Rydberg blockade on a 20-site fragment of the simple cubic lattice, at detuning Δ = 4

Among 20 atoms, the blockaded pairs are 1–3, 1–11, 2–5, 2–12, 3–4, 3–6, 3–13, 4–5, 4–7, 4–14, 5–8, 5–15, 6–7, 6–9, 6–16, 7–8, 7–17, 8–10, 8–18, 9–19, 10–20, 11–13, 12–15, 13–14, 13–16, 14–15, 14–17, 15–18, 16–17, 16–19, 17–18, 18–20. No such pair may be doubly excited. In units of half the Rabi frequency, H = −Σ σˣᵢ − Δk on the allowed configurations, where k counts excited atoms and Δ = 4. Bound the lowest energy E₀.

Bounds, including those on Hψ/ψ, ⟨k⟩ and the cliques' levels, are rounded outwards (lower ones down, upper ones up). Widths come from the printed bounds.

Keeping the blockade only inside the cliques {1,11}, {2,5}, {3,13}, {4,7}, {6,9}, {8,10}, {12,15}, {14,17}, {16,19}, {18,20} enlarges the space, which can only lower the energy. Each clique is then a superatom whose drive grows as √size, with lowest level −(4 + √(16 + 4×2))/2 > −4.45, so E₀ ≥ −10×4.45 = −44.5.

Off-diagonal elements are ≤ 0, so E₀ ≥ min Hψ/ψ for any ψ > 0 (Barta). The N(k) configurations with k excitations leave at most F(k) atoms free to be excited. Take ψ = 2.2ᵏ. Then Hψ/ψ (last column) is lowest for an excited set that leaves the most free:
k | N | such a set | its free atoms | F | −k/2.2 − 4k − 2.2F ≥
0 | 1 | {} | {1…20} | 20 | −44
1 | 20 | {1} | {2,4…10,12…20} | 17 | −41.86
2 | 158 | {1,2} | {4,6…10,13…20} | 14 | −39.71
3 | 644 | {1,6,19} | {2,4,5,8,10,12,13,14,15,17,18,20} | 12 | −39.77
4 | 1484 | {1,6,13,19} | {2,4,5,8,10,12,15,17,18,20} | 10 | −39.82
5 | 1992 | {1,4,6,13,19} | {2,8,10,12,15,17,18,20} | 8 | −39.88
6 | 1558 | {1,2,4,6,13,19} | {8,10,15,17,18,20} | 6 | −39.93
7 | 704 | {1,2,4,6,13,15,17} | {8,10,19,20} | 4 | −39.99
8 | 184 | {1,2,4,6,13,15,17,19} | {8,10,20} | 3 | −42.24
9 | 28 | {1,2,4,6,8,13,15,17,19} | {20} | 1 | −42.3
10 | 2 | {1,2,4,6,8,13,15,17,19,20} | {} | 0 | −44.55
So this ψ gives E₀ ≥ −44.55. From above, ψ = 5.9ᵏ weights the rows by N×34.81ᵏ, mostly k = 8 (5.1%), k = 9 (27.0%) and k = 10 (67.2%). The unrounded weights give ⟨k⟩ ≥ 9.609, so E₀ ≤ −(4 + 2/5.9)⟨k⟩ ≤ −41.69.

Now let ψ be any function of k. Barta gives E₀ ≥ −42.83 if every ratio r(k) = ψ(k+1)/ψ(k) has F(k)r(k) ≤ 42.83 − 4k − k/r(k−1). Rounding each down:
  r(0) = 42.83/20 → 2.141
  r(1) = (42.83 − 4 − 1/2.141)/17 → 2.256
  r(2) = (42.83 − 8 − 2/2.256)/14 → 2.424
  r(3) = (42.83 − 12 − 3/2.424)/12 → 2.466
  r(4) = (42.83 − 16 − 4/2.466)/10 → 2.52
  r(5) = (42.83 − 20 − 5/2.52)/8 → 2.605
  r(6) = (42.83 − 24 − 6/2.605)/6 → 2.754
  r(7) = (42.83 − 28 − 7/2.754)/4 → 3.072
  r(8) = (42.83 − 32 − 8/3.072)/3 → 2.741
  r(9) = (42.83 − 36 − 9/2.741)/1 → 3.546
and finally 42.83 − 40 − 10/3.546 ≈ 0.0099 ≥ 0. This is a tridiagonal eigenproblem with squared off-diagonals (k+1)F(k) = 20, 34, 42, 48, 50, 48, 42, 32, 27, 10. Rayleigh's upper bound replaces F(k) by its mean (k+1)N(k+1)/N(k), giving 20, 2²×158/20 ≈ 31.6, 3²×644/158 ≈ 36.7, 4²×1484/644 ≈ 36.9, 5²×1992/1484 ≈ 33.6, 6²×1558/1992 ≈ 28.2, 7²×704/1558 ≈ 22.1, 8²×184/704 ≈ 16.7, 9²×28/184 ≈ 12.3, 10²×2/28 ≈ 7.14.

Barta's and Rayleigh's bounds, each optimized separately, with parameters counted after symmetry and widths relative to the 2.3632 that driving provably gains below −40:
  ψ(k), from the two tridiagonal eigenvalues (10 parameters, 0.2 s): [−42.8249, −41.6942], 48%
  a factor per excited atom (3 parameters): [−44.4949, −41.8724], 111%
  × a function of k (12 parameters): [−42.8249, −41.8727], 40%
  × a factor per free atom (15 parameters, 0.1 s): [−42.3874, −42.3470], 1.7%
  × second-neighbour pair factors (22 parameters, 0.1 s): [−42.3868, −42.3484], 1.6%
  eigenvector (all 6775 configurations): [−42.3633, −42.3632]

Eigenvectors also give E₀ ≥ −40.0034 at Δ = 3.75 and −44.7374 at 4.25. By concavity in Δ, the ground state's ⟨k⟩ lies between 4(42.3632 − 40.0034) = 9.4392 and 4(44.7374 − 42.3632) = 9.4968. So a measurement finds one of the 2 maximum independent sets with probability ≥ ⟨k⟩ − 9 ≥ 0.4392 (numerically 0.58).